Relaxation rate of a kinetically constrained three-state chain

In equilibrium the sites of an infinite chain independently hold 0, 1 or 2, with probabilities 1/2, 1/4 and 1/4. Site i is redrawn at rate 1 in the surroundings 0·1, 0·2, 1·1, 2·1 and at rate 2 in the surroundings 1·2 (the dot is site i), and is frozen otherwise. Bound the generator's gap Δ.

All bounds are rounded outwards (lower ones down, upper ones up).

Minus the generator is H = Σhᵢ, where hᵢ = g(1 − average over site i), and the rate g depends on the context, which is written with a dot for that site. A site with 1 on its right is always mobile, so that string can spread to free any site, and only constants are invariant.

On 2 free sites (in parentheses) between fixed ones, the slowest blocks of H are
2(00,01,02,10,11,12,20,21,22)1: [[2,−1,−1,0,0,0,0,0,0], [−2,5,−1,0,−1,0,0,−1,0], [−2,−1,3,0,0,0,0,0,0], [0,0,0,2,−1,−1,0,0,0], [0,−2,0,−2,6,−1,0,−1,0], [0,0,0,−2,−1,3,0,0,0], [0,0,0,0,0,0,2,−1,−1], [0,−2,0,0,−1,0,−2,6,−1], [0,0,0,0,0,0,−2,−1,3]]/4, characteristic polynomial x(x − 1)⁴(4x² − 8x + 1)², eigenvalues 0, (2 − √3)/2 (×2), 1 (×4), (2 + √3)/2 (×2)
2(00,01,02,10,11,12,21)2: [[2,−1,−1,0,0,0,0], [−2,5,−1,0,−1,0,−1], [−2,−1,3,0,0,0,0], [0,0,0,4,−2,−2,0], [0,−2,0,−4,9,−2,−1], [0,0,0,−4,−2,6,0], [0,−2,0,0,−1,0,3]]/4, characteristic polynomial x(x − 1)(x − 2)(32x⁴ − 160x³ + 240x² − 116x + 13), eigenvalues 0, 0.159, 0.622, 1, 1.52, …

Upper bounds. A test function Σₓe^(ikx)uₓ gives Δ ≤ f/S, its Dirichlet form over its variance, per site. Below, [w] is 1 where the string w occurs and 0 elsewhere. For u = [20] at k = π, f sums probability × rate × |change|² over one direction of each move that contributes: 2(1→0)1 1/64 × 1/2 × 1; 2(2→0)1 1/64 × 1/2 × 1. S is the Fourier sum of the covariances at all distances. The best few distinct bounds from each length of string, with k the best multiple of π/2 or π/3 for each u:
u | mean | covariance at distance 0, 1, … | k | S | f | Δ ≤
[0] | 1/2 | 1/4 | 0 | 1/4 | 1/8 | 1/2
[00] | 1/4 | 3/16, 1/16 | 0 | 5/16 | 1/16 | 1/5
[20] | 1/8 | 7/64, −1/64 | π | 9/64 | 1/64 | 1/9
[000] | 1/8 | 7/64, 3/64, 1/64 | 0 | 15/64 | 1/32 | 2/15
[100] | 1/16 | 15/256, −1/256, −1/256 | π/2 | 17/256 | 1/64 | 4/17
Optimizing u on 1, 2, 3, 4, 5 sites (2, 6, 18, 54, 162 parameters, 0.1 s) gives Δ ≤ 1/2, 0.0951, 0.0499, 0.0390, 0.0320 at k = 0, π, π, π, π.

Lower bounds. Let εₘ be the least nonzero level of m consecutive terms with the worst fixed boundary. Terms more than 1 apart commute, so their products are ≥ 0, and ‖h‖ ≤ 2. Squaring the block and adding its translates, as Knabe did, then gives Δ ≥ (mεₘ − 2)/(m − 1), which no length below makes positive. More flexibly, a semidefinite program makes Σᵢⱼhᵢhⱼ/(m − |i − j|) − γΣhᵢ/m + Y⊗1 − 1⊗Y ≥ 0 on the block, where Y acts on the excited states of m − 1 terms, within each class of strings that they connect. Over all translates Y cancels and only distant products are missing, so H² ≥ γH and Δ ≥ γ.
m | largest matrix | εₘ ≥ | that boundary | unknowns in Y | γ | seconds
2 | 9 | 0.1339 | 2…1 | 15 | fails (≈ −0.61) | 0.03
3 | 27 | 0.0409 | 2…1 | 200 | fails (≈ −0.086) | 0.1
4 | 81 | 0.0267 | 2…1 | 2064 | fails (≈ −0.011) | 3
5 | 243 | 0.0206 | 2…1 | – | not run | 0.2

So Δ ≤ 0.0320, and none of these lower bounds is positive.